Two-dimensional H in a harmonic well, odd in x and z: from a local energy fitted at a few configurations to a proof

An electron moves in the xz plane at distance r from a charge 1 fixed at the origin, and at distance ρ from the z axis. A harmonic trap centred on the origin has frequency 0.2 along z and 0 across. E is the lowest level that is odd in x and z. In atomic units
  H = −∇²/2 + V, with V = z²/50 − 1/r.
A large variational calculation gives E ≈ 0.118951 (computed), and the continuum for this symmetry starts at 0.3. The task is to prove a lower bound without a basis set.

The configurations are 0 ≤ ρ ≤ r, and V = −1/r + r²/50 − ρ²/50. The lowest state is unique and has no nodes beyond those that its symmetry forces, so it is χ times a function of r and ρ², where χ = xz. As ∇²χ = 0, ∇²(χf) = χΔf, where Δf = ∇²f + 2∇χ·∇f/χ. Then, off the axis,
  |∇r|² = 1, |∇ρ|² = 1, ∇r·∇ρ = ρ/r, Δr = 5/r, Δρ = 2/ρ.

The local energy of φ = χ exp(−S) is
  W = Hφ/φ = V + ΔS/2 − |∇S|²/2.
For any state ψ of this form, integration by parts gives ⟨ψ|H − W|ψ⟩ = ∫|∇ψ − ψ∇φ/φ|²/2 ≥ 0, so E ≥ inf W (Barta's inequality). Here S must be finite inside the region. It may have cusps, but no kink across a line, which would add a delta function to W. It is easy to choose the coefficients that maximize the lowest W on a sample of configurations, but that proves nothing, since the optimum tends to push W down wherever it is not sampled. So minimize W numerically to find a counterexample, a simple configuration where W is lower, add it to the sample, and optimize again. The coefficients are rounded one at a time, optimizing the rest again. Rounding can lower W a little. The final bound is a round number just below inf W, and its gap to E comes from the printed numbers. Where W can diverge, the constraint is that its leading coefficient is not negative. Limits are for ε → 0⁺.

Take S = αr + βr(r² − ρ²)/(2 + r) + γρ⁴/r³, for which
  ∂S/∂r = α − 3γρ⁴/r⁴ + β(r² − ρ²)/(2 + r) + 2βr²/(2 + r) − βr(r² − ρ²)/(2 + r)²,
  ∂S/∂ρ = 4γρ³/r³ − 2βrρ/(2 + r),
  ΔS = 5α/r + 20γρ²/r³ − 27γρ⁴/r⁵ + 5β(r² − ρ²)/(r(2 + r)) + 10βr/(2 + r) − 4βρ²/(r(2 + r)) − 7β(r² − ρ²)/(2 + r)² − 4βr²/(2 + r)² + 4βρ²/(2 + r)² + 2βr(r² − ρ²)/(2 + r)³.
The last two terms of S were picked by scanning about 55 simple ones, with constants sized from the variational wave function. That scan already optimized S over all configurations, and proved E ≥ 0.1098 with
  S = 0.479r + 0.083r(r² − ρ²)/(2 + r) − 0.008ρ⁴/r³.
Here the coefficients are found again from a sample, and the known optimum's gap to E sets how finely to round, and when to stop.

Begin with a sample of typical configurations, drawn at random from the variational wave function and moved to the nearest points of a coarse grid:
  r = 5, ρ = 4 (at 53° to the axis): W ≈ −0.02 + 0.5α + 2.421β + 0.1741γ − (0.7071α + 2.078β + 0.2896γ)² − (2.424β − 0.8689γ)²
  r = 3, ρ = 2 (at 42° to the axis): W = −0.5α² − 2.4αβ − 16αγ/81 − 4.48β² + 448βγ/405 − 896γ²/2187 + 5α/6 + 2.32β + 16γ/27 − 7/30
  r = 2, ρ = 1 (at 30° to the axis): W = −α²/2 − 15αβ/8 − αγ/16 − 273β²/128 + 33βγ/128 − 49γ²/512 + 5α/4 + 9β/4 + 53γ/64 − 11/25
  r = 4, ρ = 2 (at 30° to the axis): W ≈ −0.01 + 0.625α + 2.639β + 0.4141γ − (0.7071α + 3.3β + 0.04419γ)² − (1.633β − 0.3062γ)²
  r = 6, ρ = 6 (perpendicular to the axis): W = −α²/2 − αγ − γ²/2 + 5α/12 + 9β/4 − 7γ/12 − 1/6
The last was added because the fit to the others overshot the computed E by too much.

Round 1. The best coefficients for the sample are about γ = 0.08, β = 0.1248 and α = 0.28, and the lowest W in it is then 0.1191.
A counterexample is r = ε, ρ = ε (at the origin, perpendicular to the axis), where
  εW → 5α/2 − 7γ/2 − 1.
With these coefficients that is −0.58, so W → −∞. Add it to the sample.

Round 2. The best coefficients for the sample are about γ = 0.011, β = 0.0925 and α = 0.416, and the lowest W in it is then 0.1170.
A counterexample is r = 0.1, ρ = 0.1 (perpendicular to the axis), where
  W = −α²/2 − αγ − γ²/2 + 25α + β/7 − 35γ − 10.
With these coefficients that is −0.063. Add it to the sample.

Round 3. The best coefficients for the sample are about γ = 0.0093, β = 0.0916 and α = 0.421, and the lowest W in it is then 0.1167.
A counterexample is r = 1, ρ = 1 (perpendicular to the axis), where
  W = −α²/2 − αγ − γ²/2 + 5α/2 + β − 7γ/2 − 1.
With these coefficients that is 0.0190. Add it to the sample.

Round 4. The best coefficients for the sample are about γ = −0.0001, β = 0.0866 and α = 0.452, and the lowest W in it is then 0.1145.
A counterexample is r = 2, ρ = 2 (perpendicular to the axis), where
  W = −α²/2 − αγ − γ²/2 + 5α/4 + 3β/2 − 7γ/4 − 1/2.
With these coefficients that is 0.0930. Add it to the sample.

Round 5. The best coefficients for the sample are about γ = −0.0051, β = 0.084 and α = 0.469, and the lowest W in it is then 0.1130.
A counterexample is r = 3, ρ = 3 (perpendicular to the axis), where
  W = −α²/2 − αγ − γ²/2 + 5α/6 + 9β/5 − 7γ/6 − 1/3.
With these coefficients that is 0.1070. Add it to the sample.

Round 6. The best coefficients for the sample are about γ = −0.0079, β = 0.0825 and α = 0.478, and the lowest W in it is then 0.1122.
A counterexample is r = 3.5, ρ = 3 (at 59° to the axis), where
  W ≈ −0.2207 + 0.7143α + 2.146β + 0.01714γ − (0.7071α + 0.9876β + 0.3817γ)² − (1.391β − 0.9174γ)².
With these coefficients that is 0.1093. Add it to the sample.

Round 7. The best coefficients for the sample are about γ = −0.0047, β = 0.0835 and α = 0.483, and the lowest W in it is then 0.1106.
A counterexample is r = 4.6, ρ = 0 (along the axis), where
  W ≈ 0.2058 + 0.5435α + 2.894β − (0.7071α + 5.221β)².
With these coefficients that is 0.1055. Add it to the sample.

Round 8. The best coefficients for the sample are about γ = −0.0088, β = 0.082 and α = 0.489, and the lowest W in it is then 0.1100.
No configuration is much lower now. With S = 0.489r + 0.082r(r² − ρ²)/(2 + r) − 0.0088ρ⁴/r³, the inequality W ≥ 0.1092, with its denominators cleared, was verified rigorously for all configurations by Bernstein subdivision. That proves E ≥ 0.1092, which leaves a gap of 0.0098 to the computed E. This bound is worse than the 0.1098 that the scan had already proved. Without rounding, the lowest W in the sample could reach 0.1102 (computed). So no coefficients can give more than about that, and the rest of the gap needs more terms.